Lehmann's bounds on three ¹A₁ levels of HeH₃³⁺ (T shape, R = 1.5 bohr)

Two electrons move in the continuum around fixed nuclei: H(1), H(2) and H(3) are each a distance R from He, with H(1) and H(2) opposite and H(3) at right angles to them, where R = 1.5. In atomic units Ĥ = h₁ + h₂ + 1/r₁₂, with h = −∇²/2 − 2/r_He − 1/r_H(1) − 1/r_H(2) − 1/r_H(3). Energies omit the nuclear repulsion, 3·2/1.5 + 2·1/2.121 + 1/3 ≈ 5.276. The point group is C2v, with He at (0, 0, −0.30), H(1) at (0, 1.50, −0.30), H(2) at (0, −1.50, −0.30) and H(3) at (0, 0, 1.20). In the sector ¹A₁ (totally symmetric), the levels are E₀ ≤ E₁ ≤ …, with each multiplet counted once. Enclose the lowest few together.

Energy bounds are rounded outwards (lower ones and ρ down, upper ones up), and certified gaps are rounded up. Heights above E₀ and their percentages come from the printed bounds.

The states of h below −0.57 are counted by the eigenvalues above 1 of its Birman–Schwinger kernel. Expanding that in 2024 Sturmians, with a bound on the rest, shows that eigenvalue number 31 is at most 0.976, so there are only 30: 13×a₁ + 7×b₂ + 7×b₁ + 3×a₂. Gaussian orbitals |i⟩ approximate those, and 3×b₂ + 6×a₁ + 3×b₁ + a₂ more allow for correlation. Bounds on their residuals prove h ≥ Σ eᵢ|i⟩⟨i| − 0.57(1 − P), where P projects on all 43. These are the main ones used below, with their radius about the centre of charge, their mean inverse distance from each kind of centre (which shows where they sit) and their e:

orbital | √⟨r²⟩ | ⟨1/r_He⟩ | ⟨1/r_H(1)⟩ | ⟨1/r_H(3)⟩ | e
1a₁ | 0.877 | 1.99 | 0.68 | 0.72 | −4.023
2a₁ | 1.55 | 0.83 | 0.50 | 1.24 | −2.368
3a₁ | 2.01 | 0.80 | 0.78 | 0.47 | −1.979
4a₁ | 2.3 | 0.58 | 0.53 | 0.49 | −1.485
5a₁ | 2.6 | 0.46 | 0.40 | 0.49 | −1.227
6a₁ | 3.3 | 0.44 | 0.33 | 0.50 | −1.146
7a₁ | 4.0 | 0.40 | 0.35 | 0.28 | −0.981

Without repulsion a configuration has its bare energy, the sum of its e. A state with an electron outside P is only known to lie above −4.023 − 0.57 = −4.593, a ceiling on every bound from these orbitals. Bazley's projection restores part of the repulsion: by Cauchy–Schwarz, 1/r₁₂ is at least the operator that is (Q r₁₂ Q)⁻¹ on a set Q of configurations and 0 elsewhere, so that replacement lowers every level.

Alone in Q, a configuration is lifted by 1/⟨r₁₂⟩, which is less than its true ⟨1/r₁₂⟩, while the others stay at their bare energies. The lowest few are:

sector | configuration | bare | ⟨r₁₂⟩ | bare + 1/⟨r₁₂⟩ | ⟨1/r₁₂⟩
¹A₁ | (1a₁)² | −4.023 − 4.023 = −8.046 | 1.084 | −7.12 | 1.25
¹A₁ | 1a₁ 2a₁ | −4.023 − 2.368 = −6.391 | 1.596 | −5.76 | 0.841
¹A₁ | 1a₁ 3a₁ | −4.023 − 1.979 = −6.002 | 1.958 | −5.49 | 0.733
¹A₁ | 1a₁ 4a₁ | −4.023 − 1.485 = −5.508 | 2.225 | −5.06 | 0.572
¹A₁ | 1a₁ 5a₁ | −4.023 − 1.227 = −5.250 | 2.579 | −4.86 | 0.467
¹A₁ | 1a₁ 6a₁ | −4.023 − 1.146 = −5.169 | 3.258 | −4.86 | 0.424
¹A₁ | 1a₁ 7a₁ | −4.023 − 0.981 = −5.004 | 3.770 | −4.74 | 0.369

That projection supplies a ρ ≤ Eₙ. Take the lowest n Ritz functions ψ of K correlated Gaussians, with upper bounds λ and residuals r = (Ĥ − λ)ψ. If their matrix of (Ĥ − x)(Ĥ − ρ) has k negative eigenvalues, then at least k levels lie between x and ρ, so Eₙ₋ₖ > x. That is Lehmann's bound. Even with half its kinetic energy, h is certified to stay above −6.4. So with T the electrons' kinetic energy and any s > 0, Ĥ + c ≥ (T + s)/2 for c = 12.8 + s/2. Dividing the product by Ĥ + c gives a weighted bound, in which (ρ + c)μ takes the place of ‖r‖² when x is near λ, for a certified μ ≥ 2⟨r|(T + s)⁻¹|r⟩. For comparison, "one by one" estimates the gap from applying that to single functions from the top down, each taking as its ρ the better of the result for the level above and Bazley's bound on it.

¹A₁ has 19·20/2 (a₁⊗a₁) + 10·11/2 (b₂⊗b₂) + 10·11/2 (b₁⊗b₁) + 4·5/2 (a₂⊗a₂) = 310 configurations. With Q made from the lowest orbitals:

orbitals | size of Q | E₀ ≥ | E₁ ≥ | E₂ ≥ | E₃ ≥
1 | 1 | −7.124 | −6.391 | −6.002 | −5.508
2 | 2 | −7.117 | −6.391 | −6.002 | −5.508
3 | 4 | −7.102 | −6.002 | −5.741 | −5.508
4 | 7 | −7.073 | −5.737 | −5.508 | −5.439
6 | 12 | −7.066 | −5.735 | −5.438 | −5.250
9 | 20 | −7.065 | −5.731 | −5.437 | −5.169
13 | 34 | −7.058 | −5.711 | −5.435 | −5.047
30 | 153 | −7.047 | −5.703 | −5.412 | −5.035
36 | 211 | −7.042 | −5.698 | −5.409 | −5.021
43 | 310 | −6.988 | −5.663 | −5.364 | −5.016

Take n = 3, ρ = −5.016, s = 2 and c = 13.8. In brackets is each Ritz value's gap to its weighted lower bound, with both rounded outwards:

K | λ₀ | λ₁ | λ₂ | seconds
6 | −6.817 (4.036) | −5.471 (3.056) | −5.153 (2.615) | 0.6
12 | −6.893 (0.781) | −5.572 (1.686) | −5.273 (1.590) | 0.9
24 | −6.921 (0.096) | −5.611 (0.710) | −5.308 (0.816) | 2.1
48 | −6.928 (0.024) | −5.626 (0.129) | −5.324 (0.254) | 5.2
96 | −6.9302 (0.0041) | −5.630 (0.024) | −5.327 (0.044) | 17
192 | −6.93057 (0.00059) | −5.6309 (0.0034) | −5.3284 (0.0060) | 62

At K = 192, the certified gaps compare with the estimates from the matrix's diagonal alone:

level | ‖r‖²/(ρ − λ) | unweighted gap | μ(ρ + c)/(ρ − λ) | weighted gap | one by one
E₀ | 0.363/1.91457 ≈ 0.19 | 0.22 | 0.000125·8.784/1.91457 ≈ 0.00057 | 0.00059 | 0.00079
E₁ | 0.330/0.6149 ≈ 0.54 | 0.79 | 0.000230·8.784/0.6149 ≈ 0.0033 | 0.0034 | 0.0066
E₂ | 0.345/0.3124 ≈ 1.1 | 0.84 | 0.000211·8.784/0.3124 ≈ 0.0059 | 0.0060 | 0.0059

level | leading configurations (uncertified) | best enclosure | height above E₀
E₀ | (1a₁)² 94% | [−6.93116, −6.93057] | —
E₁ | 1a₁ 2a₁ 90% | [−5.6343, −5.6309] | [1.29627, 1.30026] (±0.15%)
E₂ | 1a₁ 3a₁ 86% | [−5.3344, −5.3284] | [1.59617, 1.60276] (±0.21%)